Ising model on the flattened diamond lattice, with J₁, J₂, J₃ and h

The infinite flattened diamond lattice has sites (0,0,0), (1,1,1), repeated with periods (0,0,4), (2,0,2) and (0,2,2), with metric R² = 7x² + 7y² + z². Each site has a spin σ = ±1, and H = Σ J σᵢσⱼ − Σ h σᵢ, counting each pair once, with couplings labelled by symmetry class.

class | R² | example | pairs per site
1 | 15 | (0,0,0) to (1,1,1) | 2
2 | 16 | (0,0,0) to (0,0,4) | 1
3 | 23 | (0,0,0) to (−1,1,3) | 2

Bound the ground-state energy per site, E₀, for (J₁, J₂, J₃, h) = (4, 2, −1, 6), (−8, 5, 5, 11), (4, −1, −2, 6) and (4, 3, 2, 27).

With spatial averages M = ⟨σ⟩ and C = ⟨σᵢσⱼ⟩, the energy per site is E = 2J₁C₁ + J₂C₂ + 2J₃C₃ − hM. An inequality that holds in every state of a small cluster can be averaged over all the cluster's symmetry images. That makes it a linear constraint on these moments in any configuration, periodic or not. Below, a, b, c, … are the values on a cluster's sites, in order, and brackets give the classes of their pairs. Each step adds a constraint that the last optimum violates, and minimizes E again. The steps were picked from a wider search, with the final certificate known.

For (4, 2, −1, 6), E = −6M + 8C₁ + 2C₂ − 2C₃. Term by term, E ≥ −18 at the moments (M, C₁, C₂, C₃) = (1, −1, −1, 1).
On the pair a (0,0,0), b (1,1,1) [in class 1], L₁ = ⟨(1−a)(1−b)⟩ = 1 − 2M + C₁ ≥ 0. It was −2 at the last optimum; now linear programming gives E ≥ −12 at (0, −1, −1, 1).
On the tetrahedron a (2,0,2), b (1,−1,−1), c (0,0,0), d (1,1,1) [bc, cd, da in class 1; ab in 3], one of a = b, b ≠ c, c ≠ d, d ≠ a must fail. Their failure rates obey (1 − C₃)/2 + 3(1 + C₁)/2 ≥ 1, or L₂ = 2 + 3C₁ − C₃ ≥ 0. It was −2; now E ≥ −26/3 at (1/3, −1/3, −1, 1).
On (0,0,0), (0,0,4) [in class 2], L₃ = ⟨(1−a)(1−b)⟩ = 1 − 2M + C₂ ≥ 0. It was −2/3; now E ≥ −8 at (0, −1, −1, −1).
On (0,0,0), (1,1,1), (0,0,4) [ab in 1; ac in 2; bc in 3], ⟨(a+b+c)²⟩ = 3 + 2C₁ + 2C₂ + 2C₃ ≥ 1, as the sum is odd, so L₄ = 1 + C₁ + C₂ + C₃ ≥ 0. It was −2; now E ≥ −38/5 at (1/5, −3/5, −3/5, 1/5).
The certificate is E + 38/5 = (6/5)L₁ + (11/5)L₂ + (9/5)L₃ + (1/5)L₄, in which no term is negative. From above, a search of periodic cells suggests σ = −1 only where z ≡ 0, 2 mod 5 (10-site cell). Per cell 16 of 20, 8 of 10 and 8 of 20 pairs are antiparallel, which matches the optimum, so E₀ = −38/5.
Relative to the ordering energy (a uniformly random configuration’s energy minus this one’s), 38/5, the gap went 137%, 58%, 14%, 5.3%, 0, and dropping one constraint reopens it to 32% (L₁), 58% (L₂), 14% (L₃) or 5.3% (L₄). For general couplings the multipliers are (2J₁ − 4J₂ + 6J₃ + 2h)/5 on L₁, (4J₁ + 2J₂ − 8J₃ − h)/10 on L₂, (8J₂ + h − 4J₁ − 12J₃)/10 on L₃ and (4J₁ + 2J₂ + 12J₃ − h)/10 on L₄. Varying h alone, the proof holds for 3 ≤ h ≤ 8. Below 3 the structure is beaten by σ = −1 only where x + y − z ≡ 0, 5 mod 8 (4-site cell), with moments (0, −1/2, −1, 1/2). Above 8 it is beaten by σ = −1 only where z ≡ 0 mod 3 (6-site cell), with moments (1/3, −1/3, −1/3, 1).

For (−8, 5, 5, 11), E = −11M − 16C₁ + 5C₂ + 10C₃. With L₁ to L₄, E ≥ −32 at (1, 1, 1, −1).
On (0,0,0), (−1,1,3) [in class 3], L₅ = ⟨(1−a)(1−b)⟩ = 1 − 2M + C₃ ≥ 0. It was −2; now E ≥ −31 at (0, 1, −1, −1).
On the tetrahedron a (2,0,2), b (1,1,1), c (0,0,0), d (1,−1,−1) [ab, bc, cd in 1; da in 3], one of a = b, b = c, c = d, d ≠ a must fail. Their failure rates obey 3(1 − C₁)/2 + (1 + C₃)/2 ≥ 1, or L₆ = 2 − 3C₁ + C₃ ≥ 0. It was −2; now E ≥ −134/7 at (1/7, 3/7, −5/7, −5/7).
The certificate is E + 134/7 = (45/14)L₃ + (25/14)L₄ + (16/7)L₅ + (83/14)L₆. Take σ = −1 only where z ≡ 0, 1, 2 mod 7 (14-site cell). Per cell 8 of 28, 12 of 14 and 24 of 28 pairs are antiparallel, which matches the optimum, so E₀ = −134/7.
Relative to the ordering energy, 134/7, the gap went 67%, 62%, 0, and dropping one constraint reopens it to 15% (L₃), 6.2% (L₄), 9.7% (L₅) or 62% (L₆). The simpler choice of σ = −1 only where z ≡ 0, 1, 7 mod 8 (8-site cell) has moments (1/4, 1/2, −1/2, −1/2), so the certificate's nonzero term is L₄ = 1/2, and it lies (25/14)·(1/2) = 25/28 above the lower bound.

For (4, −1, −2, 6), E = −6M + 8C₁ − C₂ − 4C₃. With L₁ to L₆, E ≥ −29/3 at (1/3, −1/3, 1, 1).
On the sites of L₄, (a+b−c)² ≥ 1 gives L₇ = 1 + C₁ − C₂ − C₃ ≥ 0. It was −4/3; now E ≥ −25/3 at (1/3, −1/3, −1/3, 1).
The certificate is E + 25/3 = 3L₁ + (4/3)L₂ + L₇ + (5/3)(1 − C₃). Take σ = −1 only where z ≡ 0 mod 3 (6-site cell). Per cell 8 of 12, 4 of 6 and 0 of 12 pairs are antiparallel, which matches the optimum, so E₀ = −25/3.
Relative to the ordering energy, 25/3, the gap went 16%, 0, and dropping one constraint reopens it to 13% (L₁), 32% (L₂) or 16% (L₇). As M = 1/3 − (1/2)L₁ + (1/6)L₂ − (1/6)(1 − C₃), any configuration within ε of E₀ has 1/3 − (1/6)ε ≤ M ≤ 1/3 + (1/8)ε.

For (4, 3, 2, 27), E = −27M + 8C₁ + 3C₂ + 4C₃. With L₁ to L₇, E ≥ −14 at (1/3, −1/3, −1/3, −1/3).
On a (0,0,0), b (1,1,1), c (2,0,2), d (1,−1,3), e (0,0,4), add these lines, whose means follow the arrows:
  −2(a + b + d + e) → −8M
  2(ab + de) → 4C₁
  3ae → 3C₂
  2(ad + be) → 4C₃
  2bd − (ac + ce) → 0, in a further class 4, with R² = 32
Over 2⁵ states the least sum is −5, so L₈ = 5 − 8M + 4C₁ + 3C₂ + 4C₃ ≥ 0. It was −4/3; now E ≥ −96/7 at (3/7, −1/7, −1/7, −1/7).
The certificate is E + 96/7 = (50/7)L₁ + (33/14)L₃ + (22/7)L₅ + (3/14)L₈. Take σ = −1 only where z ≡ 0, 2 mod 7 (14-site cell). Per cell 16 of 28, 8 of 14 and 16 of 28 pairs are antiparallel, which matches the optimum, so E₀ = −96/7.
Relative to the ordering energy, 96/7, the gap went 2.1%, 0, and dropping one constraint reopens it to 38% (L₁), 31% (L₃), 24% (L₅) or 2.1% (L₈). For general couplings the multipliers are (6J₁ − 4J₂ − 8J₃ + 2h)/7 on L₁, (8J₂ + 3h − 12J₁ − 12J₃)/14 on L₃, (6J₃ + 2h − 8J₁ − 4J₂)/7 on L₅ and (4J₁ + 2J₂ + 4J₃ − h)/14 on L₈. Varying h alone, the proof holds for 16 ≤ h ≤ 30. Below 16 the structure is beaten by σ = −1 only where x ≡ 1 mod 2 (2-site cell), with moments (0, −1, 1, −1). Above 30 it is beaten by σ = +1 everywhere, with moments (1, 1, 1, 1).

The searches whose results were kept took 0.6 s.